The best order of 6 unequal inverse-square repellers in a linear harmonic trap

6 classical particles move on the x axis: 2 of kind A (charge q = 1, trap energy x²), 1 of kind B (charge q = 2, trap energy 0.5x²) and 3 of kind C (charge q = 3, trap energy 2x²). A pair at distance r adds qq′/r². Find the order in the ground state, and enclose its energy E₀.

Bounds, including the cost of other orders, are rounded outwards (lower ones down, upper ones up), and the closest rival's energy down and its slack up. Percentages come from the printed bounds.

Clusters first. Write each trap energy as kx²/2. The k total 17, so Lagrange's identity bounds the trap energy below by Σ_pairs kk′r²/34, and each pair can be minimized alone.
pair | number | energy | best r | minimum
AA | 1 | (2/17)r² + 1/r² | 1.707 | 0.6860
AB | 2 | (1/17)r² + 2/r² | 2.415 | 0.6860
AC | 6 | (4/17)r² + 3/r² | 1.89 | 1.6803
BC | 3 | (2/17)r² + 6/r² | 2.672 | 1.6803
CC | 3 | (8/17)r² + 9/r² | 2.091 | 4.1160
So E₀ ≥ 29.52. The sum of a triple's three such pair energies has the minimum (certified as below) AAB 2.326 (×1), AAC 4.851 (×3), BAC 4.454 (×6), CAC 8.812 (×6), BCC 8.328 (×3), CCC 15.123 (×1). Each pair lies in 4 triples, and dividing the total by 4 gives E₀ ≥ 34.14. The 15 clusters of 4, divided by 6, give 38.28. The 6 clusters of 5, divided by 4, give 41.95.

In a fixed order each pair energy is convex in x′ − x, so it lies above its tangent at trial positions, a constant force 2qq′/r³. The particles then decouple. With G the net force on one from the others, minimizing kx²/2 − Gx gives E ≥ E_trial − Σ (kx − G)²/(2k) for that whole order. Take BCACAC at −3.35, −1.71, −0.73, 0.19, 1.13, 2.16. For each later particle, a row gives the distance, the pair energy and the force on that particle.
B₁ | 1.64, 2.231, 2.721 | 2.62, 0.291, 0.222 | 3.54, 0.479, 0.271 | 4.48, 0.1, 0.044 | 5.51, 0.198, 0.072
C₂ | 0.98, 3.124, 6.375 | 1.9, 2.493, 2.624 | 2.84, 0.372, 0.262 | 3.87, 0.601, 0.311
A₃ | 0.92, 3.544, 7.705 | 1.86, 0.289, 0.311 | 2.89, 0.359, 0.249
C₄ | 0.94, 3.395, 7.224 | 1.97, 2.319, 2.354
A₅ | 1.03, 2.828, 5.491
particle | G | kx | slack
B₁ | −3.33 | −3.35 | 0.00020
C₂ | −6.851 | −6.84 | 1.5×10⁻⁵
A₃ | −1.668 | −1.46 | 0.011
C₄ | 1.022 | 0.76 | 0.0086
A₅ | 2.35 | 2.26 | 0.0020
C₆ | 8.477 | 8.64 | 0.0033
The rows' pair energies sum to 3.299 + 6.59 + 4.192 + 5.714 + 2.828, and the trap adds 22.673. The minimum for BCACAC is therefore in [45.270, 45.296].

trial for BCACAC | lower | upper | gap/E₀
equal spacing 1.1 from −3.15, matched to the equilibrium | 8 | 49 | 91%
equilibrium rounded to 0.1 | 43.5 | 45.4 | 4.2%
equilibrium rounded to 0.01 | 45.270 | 45.296 | 0.057%
equilibrium rounded to 0.001 | 45.29371 | 45.29395 | 0.00053%
Measured from the final upper bound, the cluster bounds leave 35%, 25%, 15% and 7.4%.

The closest rival, BACACC, taken at −3.34, −2.07, −1.05, −0.11, 0.82, 2.16, has the unbalanced forces 0.03, −0.155, 0.333, −0.144, −0.134, 0.05, so it can't go below its energy less its slack, 45.452 − 0.029 = 45.423. Certifying all 30 orders (up to reflection) at their equilibria, in interval arithmetic, took 0.04 s. The table has the lowest 14 and the highest two.
rank | order | spacings | E, at least
1 | BCACAC | 1.64, 0.98, 0.93, 0.94, 1.02 | 45.29393
2 | BACACC | 1.26, 1.03, 0.93, 0.93, 1.34 | 45.451
3 | BCAACC | 1.63, 0.96, 0.67, 0.91, 1.34 | 45.462
4 | BACCAC | 1.27, 1.03, 1.24, 0.94, 1.02 | 45.546
5 | BCCAAC | 1.64, 1.29, 0.91, 0.68, 1.00 | 45.562
6 | ACCACB | 1.10, 1.26, 0.93, 0.98, 1.64 | 45.727
7 | ACACCB | 1.10, 0.95, 0.93, 1.29, 1.65 | 45.740
8 | BAACCC | 1.24, 0.75, 0.94, 1.23, 1.35 | 45.815
9 | ACCCAB | 1.10, 1.26, 1.24, 1.03, 1.27 | 46.001
10 | AACCCB | 0.81, 0.97, 1.23, 1.30, 1.65 | 46.202
11 | ABCACC | 0.91, 1.22, 0.92, 0.92, 1.33 | 50.30
12 | ABCCAC | 0.91, 1.23, 1.22, 0.93, 1.02 | 50.42
13 | ABACCC | 0.90, 0.92, 0.93, 1.22, 1.34 | 50.51
14 | ABCCCA | 0.91, 1.23, 1.23, 1.25, 1.09 | 50.89
29 | ACBCCA | 1.06, 1.07, 1.07, 1.23, 1.08 | 54.46
30 | AACBCC | 0.79, 0.94, 1.05, 1.06, 1.31 | 54.82
The first equilibrium's energy is at most 45.29394. So 45.29393 ≤ E₀ ≤ 45.29394, and the ground state is BCACAC. Any inequivalent order costs at least 0.15 more, about 0.33% of E₀.